A one-dimensional cluster ABCD with contact forces

The real line holds one particle A of mass 5, one particle B of mass 1, one particle C of mass 3 and one particle D of mass 1. H = Σpᵢ²/2mᵢ + Σgᵢⱼδ(xᵢ − xⱼ) over six pairs (ħ = 1), where g(AB) = 1, g(AC) = −4, g(AD) = 1, g(BC) = −1, g(BD) = −1 and g(CD) = −4. Is ABCD stable, and where is the bottom E of its spectrum?

Decimal bounds are rounded outwards (lower ones down, upper ones up). Percentages come from the printed bounds.

A pair of reduced mass μ has the cusp exp(−κ|x|), with κ = −μg: κ(AB) = −1 × 5/6 = −5/6, κ(AC) = 4 × 15/8 = 15/2, κ(AD) = −1 × 5/6 = −5/6, κ(BC) = 1 × 3/4 = 3/4, κ(BD) = 1 × 1/2 = 1/2 and κ(CD) = 4 × 3/4 = 3. So AC is bound at −½ × 15/2 × 4 = −15, BC is bound at −½ × 3/4 × 1 = −3/8, BD is bound at −½ × 1/2 × 1 = −1/4 and CD is bound at −½ × 3 × 4 = −6.

Hall–Post: the internal kinetic energy is the sum of the pairs' relative ones with weights (mᵢ + mⱼ)/10, and each weight divides that pair's energy. Dropping the AB and AD repulsion leaves E ≥ −15/(4/5) − (3/8)/(2/5) − (1/4)/(1/5) − 6/(2/5) = −575/16 = −35.9375.

Barta: E is at least the least Hψ/ψ of any positive ψ. The product ψ of the six cusps cancels every δ, and decays in each gap at the rate a = Σκ of the pairs spanning it. With vᵢ = −∂ᵢ ln ψ/mᵢ, the twelve orderings up to reflection have
ordering | a | v | Hψ/ψ = −Σ½mv² | probability
ABCD | 35/6, 95/12, 8/3 | −7/6, −25/12, 7/4, 8/3 | −247/18 | 0.0129
ABDC | 35/6, 95/12, 45/4 | −7/6, −25/12, −10/3, 15/4 | −290/9 | 0.0030
ACBD | 35/6, 25/12, 8/3 | −7/6, 5/4, −7/12, 8/3 | −341/36 | 0.0489
ACDB | 35/6, 25/12, 5/12 | −7/6, 5/4, 5/3, 5/12 | −65/9 | 0.3129
ADBC | 35/6, 61/6, 45/4 | −7/6, −13/3, −13/12, 15/4 | −1241/36 | 0.0024
ADCB | 35/6, 61/6, 5/12 | −7/6, −13/3, 13/4, 5/12 | −517/18 | 0.0641
BACD | 5/12, 95/12, 8/3 | −5/12, −3/2, 7/4, 8/3 | −499/36 | 0.1801
BADC | 5/12, 95/12, 45/4 | −5/12, −3/2, −10/3, 15/4 | −1165/36 | 0.0427
BCAD | 5/12, 61/6, 8/3 | −5/12, −13/4, 3/2, 8/3 | −226/9 | 0.1403
BDAC | 5/12, 25/12, 45/4 | −5/12, −5/3, −11/6, 15/4 | −1115/36 | 0.1622
CABD | 45/4, 25/12, 8/3 | −15/4, 11/6, −7/12, 8/3 | −299/9 | 0.0253
CBAD | 45/4, 61/6, 8/3 | −15/4, 13/12, 3/2, 8/3 | −1111/36 | 0.0052
The least value, in ADBC, proves E ≥ −1241/36 ≥ −34.4723. The probabilities go as 1/Πa, and averaging with their unrounded values gives E ≤ −18.3480.

The v need not be a gradient. Squaring ∂ᵢ + mᵢvᵢ proves E ≥ −max Σ½mv² whenever the separation speeds of two neighbours, before and after their exchange, add up to at least −2g: −2 for AB, 8 for AC, −2 for AD, 2 for BC, 2 for BD and 8 for CD. The optimum rounds to this, with v reversed and negated in mirror images.
ordering | v | Σ½mv²
ABCD | −1.37, −2.41, 1.75, 4.02 | 20.27025
ABDC | −0.72, −2.21, −2.84, 2.89 | 20.299
ACBD | −1.81, 1.9, −0.26, 3.64 | 20.26385
ACDB | −1.95, 1.68, 3.32, 1.42 | 20.25925
ADBC | −0.72, −3.68, −1.05, 2.78 | 20.21105
ADCB | −1.01, −3.72, 2.64, 0.81 | 20.2519
BACD | −0.78, −1.74, 1.93, 3.7 | 20.30555
BADC | −0.43, −0.94, −3.38, 2.85 | 20.1974
BCAD | −0.64, −2.89, 1.44, 2.15 | 20.2282
BDAC | −0.89, −1.75, −1.31, 3.06 | 20.26295
CABD | −2.9, 1.39, −0.56, 2.3 | 20.24705
CBAD | −3.04, 1.21, 1.16, 2.12 | 20.20565
In BCAD, for instance, BC has −2.25 + 4.25 = 2 with CBAD, CA has 4.33 + 3.67 = 8 with BACD and AD has 0.71 − 2.71 = −2 with BCDA. Hence E ≥ −20.30555.

For an upper bound, let the rate in a gap depend freely on the two groups that it separates: a = 7.7 for A–BCD, 0.77 for B–ACD, 10.1 for C–ABD, 3 for D–ABC, 8.3 for AB–CD, 3.1 for AC–BD and 10.1 for AD–BC.
ordering | probability | v | Σ½mv² | contacts Σga
ABCD | 0.0201 | −1.54, −0.6, 53/30, 3 | 15.29 | 7.7 − 8.3 − 12 = −12.6
ABDC | 0.0060 | −1.54, −0.6, −1.8, 101/30 | 24.73 | 7.7 − 8.3 − 40.4 = −41
ACBD | 0.0539 | −1.54, 23/15, 0.1, 3 | 13.96 | −30.8 − 3.1 − 3 = −36.9
ACDB | 0.2101 | −1.54, 23/15, 2.33, 0.77 | 12.47 | −30.8 − 12.4 − 0.77 = −43.97
ADBC | 0.0049 | −1.54, −2.4, 0, 101/30 | 25.81 | 7.7 − 10.1 − 10.1 = −12.5
ADCB | 0.0645 | −1.54, −2.4, 3.11, 0.77 | 23.61 | 7.7 − 40.4 − 0.77 = −33.47
BACD | 0.2014 | −0.77, −1.506, 53/30, 3 | 15.15 | 0.77 − 33.2 − 12 = −44.43
BADC | 0.0598 | −0.77, −1.506, −1.8, 101/30 | 24.59 | 0.77 + 8.3 − 40.4 = −31.33
BCAD | 0.1655 | −0.77, −3.11, 1.42, 3 | 24.35 | −0.77 − 40.4 + 3 = −38.17
BDAC | 0.1601 | −0.77, −2.33, −1.4, 101/30 | 24.91 | −0.77 + 3.1 − 40.4 = −38.07
CABD | 0.0411 | −101/30, 1.4, 0.1, 3 | 26.41 | −40.4 + 3.1 − 3 = −40.3
CBAD | 0.0126 | −101/30, 0, 1.42, 3 | 26.54 | −10.1 + 10.1 + 3 = 3
The unrounded entries give E ≤ −19.3601, and sums of 3, 8 and 24 such functions give −19.4922, −19.6135 and −19.6820 (1.3 s).

Against E ≤ −19.6820, relative gaps are 83% for Hall–Post, 75% for Barta and 2.9% for the unrounded v, whose bound is −20.2561 (30 ms). Dropping the AB repulsion lowers that to −21.089. Dropping the AD repulsion lowers that to −22.239.

The same bound on the fragments gives thresholds of at least −19.7731 for B + ACD, −61/4 for AC + BD, at least −15.0070 for D + ABC, at least −7.2829 for A + BCD, −6 for AB + CD, −3/8 for AD + BC and at least −0.2500 for C + ABD. The upper bound is not below the value for B + ACD, so stability is left open.